A local average in the hard-core lattice gas on the cubic net of linked octahedra with two types of bond

The infinite cubic net of linked octahedra has sites A to F in each cell (x,y,z). With a bare letter meaning cell 0, the bonds of type 1 are the translates of A–B, A–C, A–D, A–E, B–C, B–D, B–F, C–E, C–F, D–E, D–F and E–F; those of type 2 are the translates of A–F(0,0,−1), B–E(0,−1,0) and C–D(−1,0,0). Each site holds n = 0 or 1 particles. The Boltzmann weight has a factor (1 − nᵢnⱼ) for each bond of type 1, 6^(nᵢnⱼ) for each bond of type 2 and (1/6)^nᵢ for each site. Bound ⟨nᵢ⟩ on site A, averaged over the lattice's symmetries, in any periodic Gibbs state.

Bounds are rounded outwards (lower ones down, upper ones up), and the gaps between them come from the printed numbers.

Averaging over lattice symmetries keeps a state Gibbs. In a Gibbs state any finite set of free sites has Boltzmann probabilities given its boundary (the Dobrushin–Lanford–Ruelle equations), but the boundary's distribution is unknown. So any quantity's average lies between its least and greatest conditional mean, and terms that average to zero by symmetry may be added to it first. The tables give these conditional means, with one boundary state for each distinct row of means, and in each ⟨X⟩ is the wanted average. Boundary states that break an exclusion, or leave the free sites no allowed state, cannot occur and are left out.

Let site 0 = A be free, with the boundary 1 = B, 2 = C, 3 = D, 4 = E, 5 = F(0,0,−1). Take X = n₀, Y = (n₁ + n₂ + n₃ + n₄)/4 and V = n₅. By symmetry ⟨X⟩ = ⟨Y⟩ and ⟨X⟩ = ⟨V⟩.
boundary | odds 0:1 | X | Y | V | X − (4/11)(X − Y) | X − (4/13)(X − Y) + (5/13)(X − V)
00000 | 6:1 | 1/7 | 0 | 0 | 1/11 | 2/13
00001 | 1:1 | 1/2 | 0 | 1 | 0.318 | 2/13
00010 | 1:0 | 0 | 1/4 | 0 | 1/11 | 0.077
00011 | 1:0 | 0 | 1/4 | 1 | 1/11 | −0.308
01100 | 1:0 | 0 | 1/2 | 0 | 0.182 | 2/13
01101 | 1:0 | 0 | 1/2 | 1 | 0.182 | −0.231
X − (4/11)(X − Y) is least at 00000, 00010 and 00011, so ⟨X⟩ ≥ 1/11. X − (4/13)(X − Y) + (5/13)(X − V) is greatest at 00000, 00001 and 01100, so ⟨X⟩ ≤ 2/13.

Let sites 0 = A and 1 = B be free, with the boundary 2 = C, 3 = D, 4 = E, 5 = F(0,0,−1), 6 = F, 7 = E(0,−1,0). Take X = (n₀ + n₁)/2, Y = (n₅ + n₇)/2, V = (n₂ + n₃ + n₄ + n₅ + n₆ + n₇)/6 and W = (n₄ + n₆)/2. By symmetry ⟨X⟩ = ⟨Y⟩, ⟨X⟩ = ⟨V⟩ and ⟨X⟩ = ⟨W⟩.
boundary | odds 00:01:10 | X | Y | V | W | X + (5/27)(X − Y) − (5/9)(X − V) + (2/19)(X − W) | X + (11/20)(X − Y) − (3/7)(X − V) + (1/48)(X − W)
000000 | 6:1:1 | 1/8 | 0 | 0 | 0 | 377/4104 | 0.143
000001 | 6:6:1 | 7/26 | 1/2 | 1/6 | 0 | 0.198 | 0.104
000010 | 6:0:1 | 1/14 | 0 | 1/6 | 1/2 | 0.092 | 0.143
000011 | 6:0:1 | 1/14 | 1/2 | 1/3 | 1/2 | 0.092 | −0.061
000101 | 1:1:1 | 1/3 | 1 | 1/3 | 0 | 0.245 | −0.026
000110 | 1:0:1 | 1/4 | 1/2 | 1/3 | 1/2 | 0.224 | 961/6720
000111 | 1:0:1 | 1/4 | 1 | 1/2 | 1/2 | 0.224 | −0.061
010000 | 1:0:0 | 0 | 0 | 1/6 | 0 | 0.093 | 0.071
010001 | 1:0:0 | 0 | 1/2 | 1/3 | 0 | 0.093 | −0.132
010101 | 1:0:0 | 0 | 1 | 1/2 | 0 | 0.093 | −0.336
110000 | 1:0:0 | 0 | 0 | 1/3 | 0 | 0.185 | 0.143
110001 | 1:0:0 | 0 | 1/2 | 1/2 | 0 | 0.185 | −0.061
110101 | 1:0:0 | 0 | 1 | 2/3 | 0 | 0.185 | −0.264
X + (5/27)(X − Y) − (5/9)(X − V) + (2/19)(X − W) is least at 000000, so ⟨X⟩ ≥ 377/4104. X + (11/20)(X − Y) − (3/7)(X − V) + (1/48)(X − W) is greatest at 000110, so ⟨X⟩ ≤ 961/6720.

Let sites 0 = F(0,0,−1) and 1 = A be free, with the boundary 2 = B(0,0,−1), 3 = C(0,0,−1), 4 = D(0,0,−1), 5 = E(0,0,−1), 6 = B, 7 = C, 8 = D, 9 = E. Take X = (n₀ + n₁)/2 and Y = (n₂ + n₃ + n₄ + n₅ + n₆ + n₇ + n₈ + n₉)/8. By symmetry ⟨X⟩ = ⟨Y⟩.
boundary | odds 00:01:10:11 | X | Y | X − (6/11)(X − Y) | X − (4/13)(X − Y)
00000000 | 6:1:1:1 | 2/9 | 0 | 0.101 | 2/13
00000001 | 6:0:1:0 | 1/14 | 1/8 | 31/308 | 0.088
00000110 | 6:0:1:0 | 1/14 | 1/4 | 0.169 | 0.126
00010001 | 1:0:0:0 | 0 | 1/4 | 0.136 | 0.077
00010110 | 1:0:0:0 | 0 | 3/8 | 0.205 | 0.115
01100110 | 1:0:0:0 | 0 | 1/2 | 0.273 | 2/13
X − (6/11)(X − Y) is least at 00000001, so ⟨X⟩ ≥ 31/308. X − (4/13)(X − Y) is greatest at 00000000 and 01100110, so ⟨X⟩ ≤ 2/13.

Let sites 0 = A, 1 = B and 2 = C be free, with the boundary 3 = D, 4 = E, 5 = F(0,0,−1), 6 = F, 7 = E(0,−1,0), 8 = D(−1,0,0). Take X = (n₀ + n₁ + n₂)/3, Y = (n₅ + n₇ + n₈)/3 and V = (n₃ + n₄ + n₆)/3. By symmetry ⟨X⟩ = ⟨Y⟩ and ⟨V⟩ = ⟨Y⟩.
boundary | odds 000:001:010:100 | X | Y | V | X − (4/25)(X − Y) + (4/25)(V − Y) | X + (1/5)(X − Y) + (1/10)(V − Y)
000000 | 6:1:1:1 | 1/9 | 0 | 0 | 7/75 | 2/15
000001 | 6:6:1:1 | 4/21 | 1/3 | 0 | 0.160 | 0.129
000011 | 6:6:6:1 | 13/57 | 2/3 | 0 | 0.192 | 0.074
000100 | 6:0:0:1 | 1/21 | 0 | 1/3 | 7/75 | 0.090
000101 | 6:0:0:1 | 1/21 | 1/3 | 1/3 | 7/75 | −0.010
000111 | 6:0:0:1 | 1/21 | 2/3 | 1/3 | 7/75 | −0.110
001011 | 1:1:1:1 | 1/4 | 1 | 0 | 0.210 | 0
001100 | 1:0:0:1 | 1/6 | 1/3 | 1/3 | 0.193 | 2/15
001101 | 1:0:0:1 | 1/6 | 2/3 | 1/3 | 0.193 | 0.033
001111 | 1:0:0:1 | 1/6 | 1 | 1/3 | 0.193 | −0.067
X − (4/25)(X − Y) + (4/25)(V − Y) is least at 000000, 000100 and two other rows, so ⟨X⟩ ≥ 7/75. X + (1/5)(X − Y) + (1/10)(V − Y) is greatest at 000000 and 001100, so ⟨X⟩ ≤ 2/15.

Using every such identity gives a linear program for the boundary states' probabilities. Each row below adds one set of free sites, which replaces any that it contains. Gaps are relative to |⟨nᵢ⟩|, which is 0.114 at the last row's midpoint.
region added | unknowns | ⟨nᵢ⟩ ≥ | ⟨nᵢ⟩ ≤ | gap | time
each single site | 6 | 0.090 | 0.154 | 56% | 0.01 s
A, B | 13 | 0.100 | 0.134 | 30% | 0.01 s
F(0,0,−1), A | 23 | 0.104 | 0.134 | 26% | 0.03 s
A, B, C | 20 | 0.104 | 0.134 | 26% | 0.03 s
A, B, E | 44 | 0.107 | 0.121 | 12% | 0.05 s
A, B, E, F | 38 | 0.108 | 0.121 | 11% | 0.05 s
A, B, C, D, E | 34 | 0.108 | 0.121 | 11% | 0.03 s
A, B, C, D, E, F | 20 | 0.108 | 0.121 | 11% | 0.03 s
A, B, C, D, E, F, A(0,0,1) | 54 | 0.1111 | 0.1158 | 4.1% | 0.04 s
A, B, E, F, A(0,0,1), B(0,0,1), E(0,0,1), F(0,0,1) | 270 | 0.1121 | 0.1152 | 2.7% | 0.4 s

In row 9, the range is [0.0264, 0.1735] from one region and its own symmetries alone, [0.1108, 0.1181] with identities between single sites and [0.1111, 0.1158] with those between pairs. The largest shifts, in total variation, that each neighbour alone can cause in a site's distribution sum to as much as 4×1/2 + 5/14 ≈ 2.36, so Dobrushin's criterion does not apply. With the weight 6^(nᵢnⱼ) changed to w^(nᵢnⱼ), row 9 gives [0.1000, 0.1007] at w = 5/2, [0.1054, 0.1075] at w = 4, [0.1191, 0.1304] at w = 10 and [0.1300, 0.1587] at w = 20.